A sum of squares for a Heisenberg magnet on a graph of six sites and nine bonds

Site i has spin sᵢ and spin vector Sᵢ (ħ = 1). Enclose the lowest eigenvalue E₀ of
  (a) H = S₁·S₂ + 3S₁·S₃ + 3S₂·S₄ + S₂·S₅ + S₂·S₆ + S₃·S₄ + S₃·S₅ + S₃·S₆ + 3S₅·S₆, with all spins 1/2
  (b) H = S₁·S₂ + S₁·S₃ + S₂·S₄ + S₂·S₅ + S₂·S₆ + S₃·S₄ + S₃·S₅ + S₃·S₆ + S₅·S₆, with all spins 1/2
  (c) H = 3S₁·S₂ + 5S₁·S₃ + 3S₂·S₄ + 3S₂·S₅ + 3S₂·S₆ + 5S₃·S₄ + 5S₃·S₅ + S₃·S₆ + 5S₅·S₆, with all spins 1/2

Bounds are rounded outwards (lower ones down, upper ones up). Percentages come from the rounded numbers as printed.

(a) The aim is to write the energy as a constant plus squares A†A, whose means cannot be negative. Write [i j] for 4Sᵢ·Sⱼ. For spins ½, [i j]² = 3 − 2[i j] and [i j][j k] + [j k][i j] = 2[i k]. H is unchanged by the site permutations (5 6) and (1 4)(2 3). Average the ground state over the group that these generate, and write ≃ between operators that then have equal means. Let K = 4H ≃ 2[1 2] + 6[1 3] + 4[2 5] + 3[5 6], and take
  A₁ = 13 + 4[1 3] + [3 4]
    A₁² = 220 + 72[1 3] + 24[3 4] + 8[1 4] ≃ 220 + 72[1 3] + 24[1 2] + 8[1 4]
  A₂ = 3 + 2[2 5] + 2[2 6] + [5 6]
    A₂² = 36 + 8[2 5] + 8[2 6] + 12[5 6] ≃ 36 + 16[2 5] + 12[5 6]
Let W = A₁² + 3A₂², and compare it with the energy term by term:
operator | coefficient in W | in 12K
[1 2] | 24 | 24
[1 3] | 72 | 72
[2 5] | 3·16 = 48 | 48
[5 6] | 3·12 = 36 | 36
[1 4] | 8 | 0
1 | 220 + 3·36 = 328 | 0
So 12K ≃ W − 328 − 8[1 4]. As ⟨W⟩ ≥ 0 and each bracket is −3 or 1, 4E₀ ≥ (−328 − 8)/12 = −28.

For an upper bound, take a + 4b, where a = (1,2)(3,4)(5,6), b = (1,3)(2,4)(5,6) are products of singlets (↑↓ − ↓↑)/√2. Between two of them, Sᵢ·Sⱼ is −3/4 or 3/4 times the overlap if their bonds link i to j in an odd or even number of steps, and otherwise 0. So
  ⟨a|H|a⟩ = (3/4)(−1 − 1 − 3) = −15/4
  ⟨a|b⟩ = 1/2, ⟨a|H|b⟩ = (3/8)(−1 − 3 − 3 − 1 − 3) = −33/8
  ⟨b|H|b⟩ = (3/4)(−3 − 3 − 3) = −27/4
and ⟨H⟩ = [−15/4 + 8·(−33/8) + 16·(−27/4)]/[1 + 8·(1/2) + 16] = −193/28 ≤ −6.8928.

Hence −7 ≤ E₀ ≤ −6.8928, a gap of 1.6% of the trial energy's depth below the spectrum's mean (at 0). Numerically (uncertified) E₀ ≈ −6.8958, so the lower bound has 97% of the slack.

(b) H is unchanged by the site permutations (1 4), (2 3) and (5 6). Average the ground state over the group that these generate, and write ≃ between operators that then have equal means. Let K = 4H ≃ 4[1 2] + 4[2 5] + [5 6], and take
  A₁ = 5 + [1 3] + [3 4] + [3 5] + [3 6]
    A₁² = 37 + 8[1 3] + 8[3 4] + 8[3 5] + 8[3 6] + 2[1 4] + 2[1 5] + 2[1 6] + 2[4 5] + 2[4 6] + 2[5 6] ≃ 37 + 16[1 2] + 16[2 5] + 2[1 4] + 8[1 5] + 2[5 6]
  A₂ = 3 − 2[4 5] − 2[4 6] + [5 6]
    A₂² = 36 − 24[4 5] − 24[4 6] + 12[5 6] ≃ 36 − 48[1 5] + 12[5 6]
Let W = 6A₁² + A₂²:
operator | in W | in 24K
[1 2] | 6·16 = 96 | 96
[2 5] | 6·16 = 96 | 96
[5 6] | 6·2 + 12 = 24 | 24
[1 4] | 6·2 = 12 | 0
[1 5] | 6·8 − 48 = 0 | 0
1 | 6·37 + 36 = 258 | 0
So 24K ≃ W − 258 − 12[1 4]. Thus 4E₀ ≥ (−258 − 12)/24 = −45/4 = −11.25.

For an upper bound, take the state with
  S₂ + S₃ (spin 1) and S₁ + S₄ (spin 1) coupled to spin 0, with scalar product −2
  the singlet S₅·S₆ = −3/4
In a group of sites at its largest spin p, Sᵢ acts as sᵢ/p times the group's spin, and an inner bond gives sᵢsⱼ. A bond between separate factors of the state gives ⟨Sᵢᶻ⟩⟨Sⱼᶻ⟩. This gives ⟨H⟩ = −1/2 − 1/2 − 1/2 − 1/2 − 3/4 = −11/4 = −2.75.

Hence −2.8125 ≤ E₀ ≤ −2.75, a gap of 2.3% of the trial energy's depth below the spectrum's mean (at 0). Numerically E₀ ≈ −2.7500, so the lower bound has all of the slack.

(c) H is unchanged by the site permutation (1 4). Average the ground state over the group that this generates, and write ≃ between operators that then have equal means. Let K = 4H ≃ 6[1 2] + 10[1 3] + 3[2 5] + 3[2 6] + 5[3 5] + [3 6] + 5[5 6], and take
  A₁ = 8 + 2[1 3] + 2[3 4] + [3 5]
    A₁² = 91 + 24[1 3] + 24[3 4] + 14[3 5] + 8[1 4] + 4[1 5] + 4[4 5] ≃ 91 + 48[1 3] + 14[3 5] + 8[1 4] + 8[1 5]
  A₂ = 9 − 2[1 5] − [1 6] + 2[3 5] + 2[3 6] + 3[5 6]
    A₂² = 147 − 50[1 5] − 32[1 6] + 40[3 5] + 40[3 6] + 48[5 6] − 12[1 3] − 8[1 5][3 6] − 4[1 6][3 5]
  A₃ = 4 + [1 2] + [2 4] + [2 5] + [2 6]
    A₃² = 28 + 6[1 2] + 6[2 4] + 6[2 5] + 6[2 6] + 2[1 4] + 2[1 5] + 2[1 6] + 2[4 5] + 2[4 6] + 2[5 6] ≃ 28 + 12[1 2] + 6[2 5] + 6[2 6] + 2[1 4] + 4[1 5] + 4[1 6] + 2[5 6]
  A₄ = 2[1 5] + 2[1 6] + 3[3 5] + 6[3 6]
    A₄² = 159 − 8[1 5] + 44[5 6] + 36[1 3] + 24[1 5][3 6] − 8[1 6] + 12[1 6][3 5] − 18[3 5] − 72[3 6]
Let W = 10A₁² + 3A₂² + 24A₃² + A₄²:
operator | in W | in 48K
[1 2] | 24·12 = 288 | 288
[1 3] | 10·48 + 3·(−12) + 36 = 480 | 480
[2 5] | 24·6 = 144 | 144
[2 6] | 24·6 = 144 | 144
[3 5] | 10·14 + 3·40 − 18 = 242 | 240
[3 6] | 3·40 − 72 = 48 | 48
[5 6] | 3·48 + 24·2 + 44 = 236 | 240
[1 4] | 10·8 + 24·2 = 128 | 0
[1 5] | 10·8 + 3·(−50) + 24·4 − 8 = 18 | 0
[1 6] | 3·(−32) + 24·4 − 8 = −8 | 0
[1 5][3 6] | 3·(−8) + 24 = 0 | 0
[1 6][3 5] | 3·(−4) + 12 = 0 | 0
1 | 10·91 + 3·147 + 24·28 + 159 = 2182 | 0
So 48K ≃ W − 2182 − 2[3 5] + 4[5 6] − 128[1 4] − 18[1 5] + 8[1 6]. Thus 4E₀ ≥ (−2182 − 2 − 12 − 128 − 18 − 24)/48 = −1183/24 ≥ −49.2917.

For an upper bound, take 3a + 3b + c, where a = (1,2)(3,4)(5,6), b = (1,3)(2,4)(5,6), c = (1,2)(3,5)(4,6). Between two of them, Sᵢ·Sⱼ is −3/4 or 3/4 times the overlap if their bonds link i to j in an odd or even number of steps, and otherwise 0. So
  ⟨a|H|a⟩ = (3/4)(−3 − 5 − 5) = −39/4
  ⟨a|b⟩ = 1/2, ⟨a|H|b⟩ = (3/8)(−3 − 5 − 3 − 5 − 5) = −63/8
  ⟨a|c⟩ = 1/2, ⟨a|H|c⟩ = (3/8)(−3 − 5 − 5 + 1 − 5) = −51/8
  ⟨b|H|b⟩ = (3/4)(−5 − 3 − 5) = −39/4
  ⟨b|c⟩ = 1/4, ⟨b|H|c⟩ = (3/16)(−3 − 5 − 3 − 3 + 3 − 5 − 5 + 1 − 5) = −75/16
  ⟨c|H|c⟩ = (3/4)(−3 − 5) = −6
and ⟨H⟩ = [9·(−39/4) + 18·(−63/8) + 6·(−51/8) + 9·(−39/4) + 6·(−75/16) − 6]/[9 + 18·(1/2) + 6·(1/2) + 9 + 6·(1/4) + 1] = −3117/260 ≤ −11.9884.

Hence −12.3230 ≤ E₀ ≤ −11.9884, a gap of 2.8% of the trial energy's depth below the spectrum's mean (at 0). Numerically E₀ ≈ −12.1009, so the lower bound has 66% of the slack.